Closed-walk bounds for the Kitaev model on the star lattice, K = (3, 1)

Spins 1/2, with their three Pauli matrices Γ, sit on the infinite star lattice (3.12²). Its 2D cell has six sites (A1 to A6), and A6(0,−1) is A6 shifted by (0,−1) cells. Each cell's nine bonds form two symmetry classes:
class 1, K₁ = 3: A1–A2, A1–A3, A2–A3, A4–A5, A4–A6, A5–A6 (making triangles)
class 2, K₂ = 1: A1–A6(0,−1), A2–A4, A3–A5(−1,0) (making dimers)
A site uses a different Γ for each of its bonds in H = Σ K ΓᵢΓⱼ. Bound the ground-state energy per site, e, without assuming a flux sector.

Bounds are rounded outwards (lower ones down, upper ones up). Gaps come from the printed bounds.

Kitaev's mapping turns H into free Majorana fermions with conserved bond signs uᵢⱼ = −uⱼᵢ = ±1. For the best signs, e = −⟨|ε|⟩/2, averaged over the eigenvalues ε of Mᵢⱼ = iKuᵢⱼ. Row sums show |ε| ≤ 7. The moments μₙ = ⟨εⁿ⟩ count closed walks, and odd loops cancel against their reverses. Let w₁, w₂, w₃, w₄, w₅, w₆, w₇ be the mean product of iu around these loops, from −1 (π flux) to 1:
w₁: A1–A2–A4–A5–A3(1,0)–A1(1,0)–A6(1,−1)–A4(1,−1)–A2(1,−1)–A3(1,−1)–A5(0,−1)–A6(0,−1), one dodecagon a cell
w₂: A1–A3–A2–A4–A5–A3(1,0)–A2(1,0)–A1(1,0)–A6(1,−1)–A4(1,−1)–A2(1,−1)–A3(1,−1)–A5(0,−1)–A6(0,−1), six 14-site loops a cell
w₃: A1–A3–A2–A4–A6–A5–A3(1,0)–A1(1,0)–A6(1,−1)–A4(1,−1)–A2(1,−1)–A3(1,−1)–A5(0,−1)–A6(0,−1), six 14-site loops a cell
w₄: A1–A2–A4–A5–A3(1,0)–A2(1,0)–A1(1,0)–A6(1,−1)–A4(1,−1)–A2(1,−1)–A3(1,−1)–A5(0,−1)–A4(0,−1)–A6(0,−1), three 14-site loops a cell
w₅: A1–A3–A2–A4–A6–A5–A3(1,0)–A2(1,0)–A1(1,0)–A6(1,−1)–A4(1,−1)–A2(1,−1)–A1(1,−1)–A3(1,−1)–A5(0,−1)–A6(0,−1), six 16-site loops a cell
w₆: A1–A3–A2–A4–A6–A5–A3(1,0)–A2(1,0)–A1(1,0)–A6(1,−1)–A4(1,−1)–A2(1,−1)–A3(1,−1)–A5(0,−1)–A4(0,−1)–A6(0,−1), six 16-site loops a cell
w₇: A1–A3–A2–A4–A6–A5–A3(1,0)–A1(1,0)–A6(1,−1)–A5(1,−1)–A4(1,−1)–A2(1,−1)–A1(1,−1)–A3(1,−1)–A5(0,−1)–A6(0,−1), three 16-site loops a cell
With ΣK² = 19 at A1,
  μ₂ = 19
  μ₄ = 559
  μ₆ = 17173
  μ₈ = 544447
  μ₁₀ = 17706079
  μ₁₂ = 587654353 + 2916w₁
  μ₁₄ = 19821822571 + 571536w₁ + 183708w₂ + 183708w₃ + 91854w₄
  μ₁₆ = 677275098751 + 64641888w₁ + 35691840w₂ + 35691840w₃ + 17845920w₄ + 1889568w₅ + 1889568w₆ + 944784w₇

Cauchy–Schwarz gives e ≥ −√μ₂/2 ≥ −2.1795. An even polynomial that touches t = |ε| from above at 3/2 and 11/2 uses more:
  249381 + 140860t² − 4688t⁴ + 64t⁶ − 362208t = (2t − 3)²(2t − 11)²(229 + 56t + 4t²) ≥ 0.
Averaging gives 362208⟨|ε|⟩ ≤ 1404201 for any flux. So e ≥ −468067/241472 > −1.9384.

For a trial sector, take u = 1 along each bond as listed, but −1 on A2–A4, repeated in every cell. Then w₁ = −1, w₂ = 1, w₃ = 1, w₄ = 1, w₅ = −1, w₆ = −1 and w₇ = −1, and this sector has μ₄ = 559 and μ₆ = 17173. Hölder's inequality gives e ≤ −√(μ₂³/μ₄)/2 ≤ −1.7514, and polynomials under |ε| of degree 8, 12, 16, 20 and 60 give −1.7865, −1.7991, −1.8293, −1.8407 and −1.8521. An uncertified band sum is −1.8529.

Any even polynomial above |ε| on [0, 7] bounds e from below once every loop is given its worst flux. A linear program picks one of each degree, and Sturm's theorem checks it. The last two columns describe the uncertified optimum.
degree | loop types | e ≥ | relative gap to −1.8521 | touches at t | w₁, w₂, w₃, w₄
2 | 0 | −2.1795 | 18% | 4.4 | –
4 | 0 | −2.0744 | 12% | 3.5, 7.0 | –
6 | 0 | −1.9381 | 4.6% | 1.5, 5.6 | –
8 | 0 | −1.9069 | 3.0% | 1.1, 5.4, 7.0 | –
10 | 0 | −1.8648 | 0.69% | 0.6, 4.8, 5.9 | –
12 | 1 | −1.8615 | 0.51% | 0.6, 4.8, 5.8, 7.0 | −1
14 | 4 | −1.8590 | 0.37% | 0.6, 4.6, 5.4, 6.0 | 1, 1, 1, 1
16 | 7 | −1.8587 | 0.36% | 0.6, 4.5, 5.3, 6.0, 7.0 | 1, 1, 1, 1
18 | 8 | −1.8582 | 0.33% | 0.6, 3.7, 4.7, 5.6, 6.1 | −0.69, 1, 1, 1
20 | 9 | −1.8580 | 0.32% | 0.6, 3.2, 4.7, 5.6, 6.0, 7.0 | 1, 1, 1, 1

The best lower bound is the table's entry for degree 20, from a separate polynomial that isn't printed. So −1.8580 ≤ e ≤ −1.8521. The 0.0059 between the bounds is too wide for this energy argument to fix the sign of w₁, w₂ or w₃. Only w₁, w₂ and w₃ were tested in this way.